The monomer–dimer gas on a three-dimensional net with coordination 3, 4, 5 and 6

The infinite net has sites A to E in each cell (r₁,r₂,r₃). The bonds are A–B(−1,0,0), A–C, A–C(0,−1,0), A–C(0,0,−1), B–E, B–E(0,0,−1), C–D, C–D(0,1,0), C–D(0,1,−1), D–E, D–E(0,−1,0), D–E(0,0,−1) and their translates, where a bare letter means cell 0. Dimers cover bonds, no two sharing a site, with activity z = 2. Bound the pressure p = lim (ln Z)/N per site.

Bounds are rounded outwards (lower ones down, upper ones up), and the gaps between them come from the printed numbers.

By Heilmann–Lieb the matching polynomial's roots are real, with squares x ≤ 4(6 − 1) = 20. So p is the mean of g(x) = ½ ln(1 + 2x), whose derivatives alternate in sign. By Godsil, ⟨xᵏ⟩ counts closed walks of length 2k on the tree of self-avoiding paths.

From A, the paths of 1, 2, … steps number 4, 17, 71, 298, 1110, and the closed walks of 2, 4, … steps 4, 4² + 2 + 3×5 = 33, 4³ + 2×4×17 + 2² + 3×5² + 71 = 350, then 4215 and 54628.
From B, the paths of 1, 2, … steps number 3, 11, 49, 213, 818, and the closed walks of 2, 4, … steps 3, 3² + 3 + 2×4 = 20, 3³ + 2×3×11 + 3² + 2×4² + 49 = 183, then 2002 and 24395.
From C, the paths of 1, 2, … steps number 6, 24, 102, 372, 1530, and the closed walks of 2, 4, … steps 6, 6² + 3×3 + 3×5 = 60, 6³ + 2×6×24 + 3×3² + 3×5² + 102 = 708, then 9072 and 122070.
From D, the paths of 1, 2, … steps number 6, 27, 99, 400, 1488, and the closed walks of 2, 4, … steps 6, 6² + 3×5 + 3×4 = 63, 6³ + 2×6×27 + 3×5² + 3×4² + 99 = 762, then 9883 and 133822.
From E, the paths of 1, 2, … steps number 5, 19, 83, 309, 1274, and the closed walks of 2, 4, … steps 5, 5² + 2×2 + 3×5 = 44, 5³ + 2×5×19 + 2×2² + 3×5² + 83 = 481, then 5888 and 77009.
With seven rings of 4 bonds per cell, the mean first departs from that on the tree of all non-reversing paths at k = 4: 31116/5 − 8×7/5 = 6212.

For k = 0, 1, …, the moments mₖ = ⟨xᵏ⟩ begin 1, 24/5, 44, 2484/5, 6212, 411924/5, 5672548/5, 80166796/5. The means of (20 − x)xᵏ begin 76/5, 52, 1916/5, 3724, 209276/5, 2565932/5.

A Gauss, Radau or Lobatto rule replaces the spectrum by a few weighted nodes with the same moments up to order K, fixing none, one or both ends of x's range as nodes. The others are the roots of a polynomial that is orthogonal under the weight which vanishes at those ends. The rule integrates a Hermite interpolant of g, whose remainder has one sign, so rules with a node at 0 give lower bounds and the others upper bounds.
K = 1: Lobatto gives (19/25) g(0) + (6/25) g(20), so p ≥ 0.445.
   Gauss gives g(24/5), so p ≤ 1.181.
K = 2: Radau gives (131/275) g(0) + (144/275) g(55/6), so p ≥ 0.775.
   Radau gives 0.9168 g(65/19) + (131/1575) g(20) ≈ 0.9441 + 0.1544, so p ≤ 1.099.
K = 3: Lobatto gives 0.4072 g(0) + 0.55866 g(479/65) + 0.034153 g(20) ≈ 0 + 0.770 + 0.063, so p ≥ 0.833.
   Gauss, from the roots of 131x² − 1785x + 2804, gives 0.7012 g(1.812) + 0.2988 g(11.81) ≈ 0.537 + 0.479, so p ≤ 1.016.
K = 4: Radau, from the roots of 701x² − 12435x + 41434, gives 0.30386 g(0) + 0.50345 g(4.447) + 0.19269 g(13.29) ≈ 0 + 0.5769 + 0.3196, so p ≥ 0.896.
   Radau, from the roots of 2438x² − 28655x + 36567, gives 0.63755 g(1.457) + 0.34810 g(10.30) + 0.014350 g(20) ≈ 0.435 + 0.535 + 0.027, so p ≤ 0.997.
K = 5: Lobatto, from the roots of 4063x² − 65055x + 188432, gives 0.2755 g(0) + 0.4865 g(3.797) + 0.2321 g(12.21) + 0.005907 g(20) ≈ 0 + 0.523 + 0.375 + 0.011, so p ≥ 0.909.
   Gauss, from the roots of 6295x³ − 137127x² + 719000x − 544968, gives 0.50646 g(0.90895) + 0.35643 g(6.7369) + 0.1371 g(14.14) ≈ 0.2623 + 0.4763 + 0.2315, so p ≤ 0.971.
K = 6: Radau, from the roots of 113535x³ − 2940026x² + 21248925x − 37422334, gives 0.22405 g(0) + 0.41817 g(2.607) + 0.25433 g(8.621) + 0.10345 g(14.667) ≈ 0 + 0.382 + 0.369 + 0.176, so p ≥ 0.927.
   Radau, from the roots of 1946715x³ − 39158999x² + 184182950x − 119825766, gives 0.4684 g(0.7726) + 0.3623 g(5.947) + 0.16686 g(13.395) + 0.002414 g(20) ≈ 0.2188 + 0.4632 + 0.2774 + 0.0045, so p ≤ 0.964.

Gaps are relative to the last row's midpoint, p ≈ 0.945, and some odd K are skipped.
K | p ≥ | p ≤ | gap/p
6 | 0.927 | 0.964 | 3.9%
7 | 0.931 | 0.955 | 2.5%
8 | 0.938 | 0.953 | 1.6%
10 | 0.9421 | 0.9479 | 0.61%
12 | 0.9436 | 0.9462 | 0.28%
These rules and 12 exact moments took 3 s. The Mayer series begins 24/5 − 44 + 3312/5 − 12424 ≈ −11801, with growing terms. Over a range of z, K = 8 gives:
z | p ≥ | p ≤
1/2 | 0.49751 | 0.49814
1 | 0.7025 | 0.7064
2 | 0.938 | 0.953
4 | 1.195 | 1.232
8 | 1.465 | 1.537
20 | 1.832 | 1.966

The covered share of the sites is ρ = ⟨zx/(1 + zx)⟩. Its derivatives in x alternate too, and the rules without the top node are Padé approximants. These are the first few.
ρ ≤ 24z/(5 + 24z) ≤ 0.9057
ρ ≥ 144z/(30 + 275z) ≥ 0.4965
ρ ≤ (3144z + 14020z²)/(655 + 8925z + 14020z²) ≤ 0.8363
ρ ≥ (16824z + 144220z²)/(3505 + 62175z + 207170z²) ≥ 0.6382
ρ ≤ (151080z + 1906148z² + 2724840z³)/(31475 + 685635z + 3595000z² + 2724840z³) ≤ 0.7910
K = 12 gives 0.732 ≤ ρ ≤ 0.744. The Bethe approximation, which ignores rings, gives p ≈ 0.9438, and that is not excluded by the bounds.